Proving Temple's hypothesis for ¹A₁′, ³E′ and ¹E′ in Li₄¹⁰⁺ (centred triangle, R = 0.8 bohr)

Two electrons move in the continuum around fixed nuclei: Li(2), Li(3) and Li(4) form an equilateral triangle, at a distance R from Li(1) at its centre, where R = 0.8. In atomic units Ĥ = h₁ + h₂ + 1/r₁₂, with h = −∇²/2 − 3/r_Li(1) − 3/r_Li(2) − 3/r_Li(3) − 3/r_Li(4). Energies omit the nuclear repulsion, 3·9/0.8 + 3·9/1.3856 ≈ 53.236. The point group is D3h, with Li(1) at (0, 0, 0), Li(2) at (0.80, 0, 0), Li(3) at (−0.40, 0.69, 0) and Li(4) at (−0.40, −0.69, 0). In each of the sectors ¹A₁′ (totally symmetric), ³E′ (transforming like x) and ¹E′, the levels are E₀ ≤ E₁ ≤ …, with each multiplet counted once. How much repulsion must a bound on E₁ keep for Temple's inequality to bound E₀?

Bounds are rounded outwards (lower ones and ρ down, upper ones up). Gaps and widths come from the printed numbers, and the gaps are rounded up.

For a normalized ψ of K symmetrized correlated Gaussians, λ = ⟨Ĥ⟩ is an upper bound and r = (Ĥ − λ)ψ is the residual. If λ < ρ ≤ E₁, then (Ĥ − E₀)(Ĥ − ρ) ≥ 0, which gives Temple's E₀ ≥ λ − ‖r‖²/(ρ − λ). Even with half its kinetic energy, h is certified to stay above −22. So with T the electrons' kinetic energy and any s > 0, Ĥ + c ≥ (T + s)/2 for c = 44 + s/2. Dividing the product by Ĥ + c discounts the residual's short wavelengths, and gives the weighted bound E₀ ≥ λ − μ(ρ + c)/(ρ − λ) for a certified μ ≥ 2⟨r|(T + s)⁻¹|r⟩. Both norms are rounded up far enough to cover the rounding of λ.

The states of h below −5.6 are counted by the eigenvalues above 1 of its Birman–Schwinger kernel. Expanding that in 1540 Sturmians, with a bound on the rest, shows that eigenvalue number 13 is at most 0.968, so there are only 12: 3×a₁′ + 3×e′ + a₂″ + e″. Gaussian orbitals |i⟩ approximate those, and 2×a₁′ + a₂″ + 2×e′ + e″ more, marked °, allow for correlation. Bounds on their residuals prove h ≥ Σ eᵢ|i⟩⟨i| − 5.6(1 − P), where P projects on all 21. These are the main ones used below, with their radius about the centre of charge, their mean inverse distance from each kind of centre (which shows where they sit) and their e:

orbital | √⟨r²⟩ | ⟨1/r_Li(1)⟩ | ⟨1/r_Li(2)⟩ | e
1a₁′ | 0.549 | 2.99 | 1.34 | −15.897
1e′ | 0.859 | 1.36 | 1.61 | −12.251
2a₁′ | 0.927 | 2.03 | 1.46 | −10.046
2e′ | 1.1 | 1.14 | 1.08 | −7.624
3e′ | 1.6 | 0.88 | 0.79 | −5.821
4a₁′° | 1.1 | 2.05 | 1.37 | −4.935
5a₁′° | 1.1 | 2.08 | 1.30 | −3.775
4e′° | 1.3 | 1.24 | 1.24 | −3.757
5e′° | 1.2 | 1.45 | 1.18 | −2.963

Without repulsion a configuration has its bare energy, the sum of its e. A state with an electron outside P is only known to lie above −15.897 − 5.6 = −21.497, a ceiling on every bound from these orbitals. Bazley's projection restores part of the repulsion: by Cauchy–Schwarz, 1/r₁₂ is at least the operator that is (Q r₁₂ Q)⁻¹ on a set Q of configurations and 0 elsewhere, so that replacement lowers every level. A bound is set either by an eigenvalue of the matrix inside Q or by something left outside. Q starts from the lowest two configurations. Each later step adds the lowest one outside if that holds the bound down, and otherwise the one that gains most at that step. The first few give a certificate: with their bare energies D on a diagonal and a rounded matrix M ≥ Q r₁₂ Q, completing squares in D + M⁻¹ − x leaves as many negative ones as there are eigenvalues below x. That is done with the exact M⁻¹ and shown rounded, without terms under 0.0005, and rounding M and x can leave it a little below the table's row for the same configurations. The conclusions use each table's last row, and not these short certificates. Each table also shows how far below λ the two bounds on E₀ fall with that ρ, rounded up.

¹A₁′ has 5·6/2 (a₁′⊗a₁′) + 5·6/2 (e′⊗e′) + 2·3/2 (a₂″⊗a₂″) + 2·3/2 (e″⊗e″) = 36 configurations. With K = 128 (56 s), λ = −30.0107282, ‖r‖² = 1.01, s = 10, c = 49 and μ = 2.02×10⁻⁵.

added to Q | its bare energy | ρ set by | ρ | ρ − λ | Temple gap | weighted gap
nothing |  | 1a₁′ 2a₁′ | −25.943 | 4.0677282 | 0.249 | 0.0001145
(1a₁′)² | −15.897 − 15.897 = −31.794 | 1a₁′ 2a₁′ | −25.943 | 4.0677282 | 0.249 | 0.0001145
1a₁′ 2a₁′ | −15.897 − 10.046 = −25.943 | Q's matrix | −24.766 | 5.2447282 | 0.193 | 0.0000934
1a₁′ 4a₁′° | −15.897 − 4.935 = −20.832 | Q's matrix | −24.696 | 5.3147282 | 0.191 | 0.0000924
(2a₁′)² | −10.046 − 10.046 = −20.092 | Q's matrix | −24.658 | 5.3527282 | 0.189 | 0.0000919
1a₁′ 5a₁′° | −15.897 − 3.775 = −19.672 | Q's matrix | −24.631 | 5.3797282 | 0.188 | 0.0000916
2a₁′ 4a₁′° | −10.046 − 4.935 = −14.981 | Q's matrix | −24.617 | 5.3937282 | 0.188 | 0.0000914
all 36 |  | Q's matrix | −24.553 | 5.4577282 | 0.186 | 0.0000905

Dropping the repulsion already gives ρ > λ. For the first three, with x = −24.699:

rows of M | rows of M⁻¹, to four decimals | diagonal of D + M⁻¹ − x
0.704  −0.231  −0.025 | 1.5606  0.4137  0.1235 | −5.5344
−0.231  0.946  −0.250 | 0.4137  1.2310  0.2759 | −0.0130
−0.025  −0.250  1.153 | 0.1235  0.2759  0.9298 | 4.7968

The quadratic form is about −5.534(v₁ − 0.075v₂ − 0.022v₃)² + 4.800(v₃ + 0.059v₂)² + 0.0010v₂². Outside Q nothing is below (1e′)² at −24.502, so E₁ ≥ −24.699, against the table's −24.696.

³E′ has 5·5 (a₁′⊗e′) + 5·4/2 (e′⊗e′) + 2·2 (a₂″⊗e″) + 2·1/2 (e″⊗e″) = 40 configurations. With K = 128 (52 s), λ = −27.091554, ‖r‖² = 1.53, s = 10, c = 49 and μ = 7.21×10⁻⁵.

added to Q | its bare energy | ρ set by | ρ | ρ − λ | Temple gap | weighted gap
nothing |  | 1a₁′ 2e′ | −23.521 | 3.570554 | 0.429 | 0.000515
1a₁′ 1e′ | −15.897 − 12.251 = −28.148 | 1a₁′ 2e′ | −23.521 | 3.570554 | 0.429 | 0.000515
1a₁′ 2e′ | −15.897 − 7.624 = −23.521 | Q's matrix | −22.638 | 4.453554 | 0.344 | 0.000427
1a₁′ 4e′° | −15.897 − 3.757 = −19.654 | Q's matrix | −22.601 | 4.490554 | 0.341 | 0.000424
2a₁′ 2e′ | −10.046 − 7.624 = −17.670 | Q's matrix | −22.595 | 4.496554 | 0.341 | 0.000424
1e′ 5e′° | −12.251 − 2.963 = −15.214 | Q's matrix | −22.592 | 4.499554 | 0.341 | 0.000424
1e′ 3e′ | −12.251 − 5.821 = −18.072 | Q's matrix | −22.588 | 4.503554 | 0.340 | 0.000423
all 40 |  | Q's matrix | −22.565 | 4.526554 | 0.339 | 0.000422

Dropping the repulsion already gives ρ > λ. For the first three, with x = −22.602:

rows of M | rows of M⁻¹, to four decimals | diagonal of D + M⁻¹ − x
1.062  −0.015  0.017 | 0.9419  0.0100  −0.0106 | −4.6041
−0.015  1.133  −0.269 | 0.0100  0.9300  0.1989 | 0.0110
0.017  −0.269  1.257 | −0.0106  0.1989  0.8382 | 3.7862

The quadratic form is about −4.604(v₁ − 0.002v₂ + 0.002v₃)² + 3.786(v₃ + 0.053v₂)² + 0.0005v₂². Outside Q nothing is below 1e′ 2a₁′ at −22.297, so E₁ ≥ −22.602, against the table's −22.601.

¹E′ has 5·5 (a₁′⊗e′) + 5·6/2 (e′⊗e′) + 2·2 (a₂″⊗e″) + 2·3/2 (e″⊗e″) = 47 configurations. With K = 128 (50 s), λ = −26.698162, ‖r‖² = 1.95, s = 10, c = 49 and μ = 0.000128.

added to Q | its bare energy | ρ set by | ρ | ρ − λ | Temple gap | weighted gap
nothing |  | (1e′)² | −24.502 | 2.196162 | 0.888 | 0.001428
1a₁′ 1e′ | −15.897 − 12.251 = −28.148 | (1e′)² | −24.502 | 2.196162 | 0.888 | 0.001428
(1e′)² | −12.251 − 12.251 = −24.502 | Q's matrix | −23.546 | 3.152162 | 0.619 | 0.001034
1e′ 2a₁′ | −12.251 − 10.046 = −22.297 | 1a₁′ 2e′ | −23.521 | 3.177162 | 0.614 | 0.001027
1a₁′ 2e′ | −15.897 − 7.624 = −23.521 | Q's matrix | −23.510 | 3.188162 | 0.612 | 0.001024
2a₁′ 2e′ | −10.046 − 7.624 = −17.670 | Q's matrix | −23.487 | 3.211162 | 0.608 | 0.001017
1e′ 3e′ | −12.251 − 5.821 = −18.072 | Q's matrix | −23.471 | 3.227162 | 0.605 | 0.001013
all 47 |  | Q's matrix | −23.423 | 3.275162 | 0.596 | 0.001000

Dropping the repulsion already gives ρ > λ. For the first three, with x = −23.511:

rows of M | rows of M⁻¹, to four decimals | diagonal of D + M⁻¹ − x
0.835  −0.199  −0.029 | 1.2606  0.2494  0.1029 | −3.3764
−0.199  1.111  −0.255 | 0.2494  1.0070  0.2714 | 0.0160
−0.029  −0.255  0.973 | 0.1029  0.2714  1.1019 | 2.3159

The quadratic form is about −3.376(v₁ − 0.074v₂ − 0.030v₃)² + 2.319(v₃ + 0.120v₂)² + 0.0009v₂². Outside Q nothing is below 1a₁′ 2e′ at −23.521, so E₁ ≥ −23.521.

Below, E₀ is enclosed by λ and the smallest gap. Separate Ritz calculations bound E₁ from above. The width of E₀'s enclosure is given relative to the ionization energy (the ion's ground energy, from a separate trial function, less this level's upper bound: −15.895 + 30.010 = 14.115 for ¹A₁′, −15.895 + 27.091 = 11.196 for ³E′, −15.895 + 26.698 = 10.803 for ¹E′).

sector | leading configurations of E₀ → E₁ (uncertified) | E₀ | width | E₁ | E₁ − E₀
¹A₁′ | (1a₁′)² (98%) → 1a₁′ 2a₁′ (92%) | [−30.0108187, −30.0107282] | 0.00064% | [−24.553, −24.388] | [5.457, 5.623]
³E′ | 1a₁′ 1e′ (over 99%) → 1a₁′ 2e′ (over 99%) | [−27.091976, −27.091554] | 0.0038% | [−22.565, −22.512] | [4.526, 4.580]
¹E′ | 1a₁′ 1e′ (98%) → (1e′)² (92%) | [−26.699162, −26.698162] | 0.0093% | [−23.423, −23.343] | [3.275, 3.357]

The second Ritz value of ψ's Gaussians, −24.383 in ¹A₁′, −22.206 in ³E′ and −23.305 in ¹E′, is above E₁ and would be a false ρ. The lowest triplet is ³E′, as the same methods give ³A₁′ ≥ −24.882, ³A₂″ ≥ −23.833, ³A₂′ ≥ −23.675 and at least −21.497 in every other sector.